⁴³Ca in the f7/2–p3/2–p1/2–f5/2 shell model with a surface delta force, spin 1/2

⁴³Ca is modelled as three neutrons outside an inert ⁴⁰Ca core, in the finite basis of the orbits 0f7/2, 1p3/2, 1p1/2 and 0f5/2 at ε = 0, 2.1, 4 and 6.5 MeV. They interact only through the surface delta force −4πA δ(Ω₁₂), with all radial integrals set to 1 and A = 0.4 MeV. Bound E, the lowest of the 12 levels with spin I = 1/2.

Bounds are rounded outwards (lower ones down, upper ones up). Gaps come from the printed numbers.

Some diagonal elements of the interaction V, in MeV:
f7/2–f7/2, J = 0, 2, 4, 6: −1.60, −0.38, −0.19, −0.09
f7/2–p3/2, J = 2…5: −0.82, 0, −0.25, 0
f7/2–p1/2, J = 3, 4: 0, −0.36
p3/2–p3/2, J = 0, 2: −0.80, −0.16
p3/2–p1/2, J = 1, 2: 0, −0.32
p1/2–p1/2, J = 0: −0.40
Between J = 0 pairs in f7/2, p3/2, p1/2, f5/2, V ≈ [−1.60, −1.13, −0.80, −1.39; −1.13, −0.80, −0.57, −0.98; −0.80, −0.57, −0.40, −0.69; −1.39, −0.98, −0.69, −1.20].

Average over all determinants of (f7/2)³. Pair counts times means of the unrounded V are 3·(−0.229) for f7/2–f7/2. With Σε = 0, this centroid, taken without regard to spin, is −0.69.

H is the sum over 3 pairs of V + (ε₁ + ε₂)/2, whose lowest eigenvalues are at least −2.528 (J = 0), −1.127 (J = 2), −0.374 (J = 4) and −0.112 (J = 6). So E ≥ 3·(−2.528) ≥ −7.59. By Sasaki's bound one pair state holds at most (3 − 1)/2 = one pair, so filling the multiplets gives E ≥ 1·(−2.528) + 2·(−1.127) ≥ −4.79.

Minimizing ⟨H⟩ over two-body density matrices that obey necessary conditions gives a lower bound. Coupled to good angular momentum, the matrix has 94 entries, with ⟨I²⟩ = 3/4. D, Q and G require ⟨O†O⟩ ≥ 0 for O = aa, a†a† and a†a, and T1 and T2 require ⟨O†O + OO†⟩ ≥ 0 for a†a†a† and a†a†a, in blocks labelled by the rank of O. Where a row's optimum clearly violates a block not yet imposed, one is named.
conditions | blocks, largest size | E ≥ | gap | violated eigenvalue | time
D | 7, 8 | −5.12 | 160% | G(3): −0.19 | 40 ms
DQ | 14, 8 | −5.12 | 160% | G(3): −0.19 | 50 ms
DG | 15, 13 | −3.15 | 111% | T2(3/2): −0.0041 | 0.1 s
DQG | 22, 13 | −3.15 | 111% | T2(3/2): −0.0041 | 0.1 s
+T1 | 31, 28 | −3.15 | 111% | T2(3/2): −0.0041 | 0.2 s
+T2 | 41, 89 | −3.13 | 110% | – | 2 s
From above, diagonalization (145 states, 40 ms) gives 1.27. So −3.13 ≤ E ≤ 1.27 MeV, with the lower bound from the +T2 row, whose own certificate isn't printed. Gaps to that upper bound are shares of 4.00 MeV, the depth of V's lowest eigenvalue.

In the trial state, the DQG certificate's squares make up its gap of 4.42 MeV (G 94%, D 6%). Of its 8 G blocks, these matter most. Listed, from unrounded values, are the lowest eigenvalue at the DQ optimum, the MeV lost if the block is dropped, its squares' value in the trial state, and the main transitions in its leading square.
block | eigenvalue | loss | value | transitions
(5) | −0.09 | 0.16 | 0.74 | 32% p3/2→f7/2, 24% f7/2→f7/2, 23% f5/2→f7/2
(3) | −0.19 | 0.15 | 1.54 | 20% f5/2→p1/2, 17% f5/2→f5/2, 14% f5/2→f7/2
(1) | −0.08 | 0.092 | 0.87 | 49% f5/2→p3/2, 18% f5/2→f5/2, 14% f5/2→f7/2
(2) | −0.08 | 0.012 | 0.83 | 37% f5/2→p3/2, 15% p1/2→p3/2, 13% f5/2→p1/2

The orbits' occupations (uncertified), and the number of pairs in the fullest J = 0 state:
optimum | f7/2 | p3/2 | p1/2 | f5/2 | pairs
DQ | 2.48 | 0.33 | 0.08 | 0.11 | 2.00
DQG | 2.77 | 0.16 | 0.03 | 0.04 | 1.33
+T1 | 2.77 | 0.16 | 0.03 | 0.04 | 1.33
+T2 | 2.77 | 0.16 | 0.03 | 0.04 | 1.32
diagonalization | 1.97 | 0.62 | 0.38 | 0.03 | 0.38

The lowest level of each of these spins, with the same H, has these two lower bounds and upper bound:
I | DQG | +T2 | E ≤
1/2 | −3.15 | −3.13 | 1.27
3/2 | −3.07 | −3.03 | −1.15
5/2 | −2.95 | −2.84 | −1.39
7/2 | −2.76 | −2.57 | −2.07
9/2 | −2.49 | −2.20 | −0.72
11/2 | −2.06 | −1.73 | −0.80
13/2 | −1.53 | −1.16 | 1.59
These figures can't order I = 1/2, 3/2, 5/2 or 9/2 against I = 7/2. Above the I = 7/2 level, I = 11/2 lies at 0.34 to 1.77 and I = 13/2 lies at 0.91 to 4.16 MeV.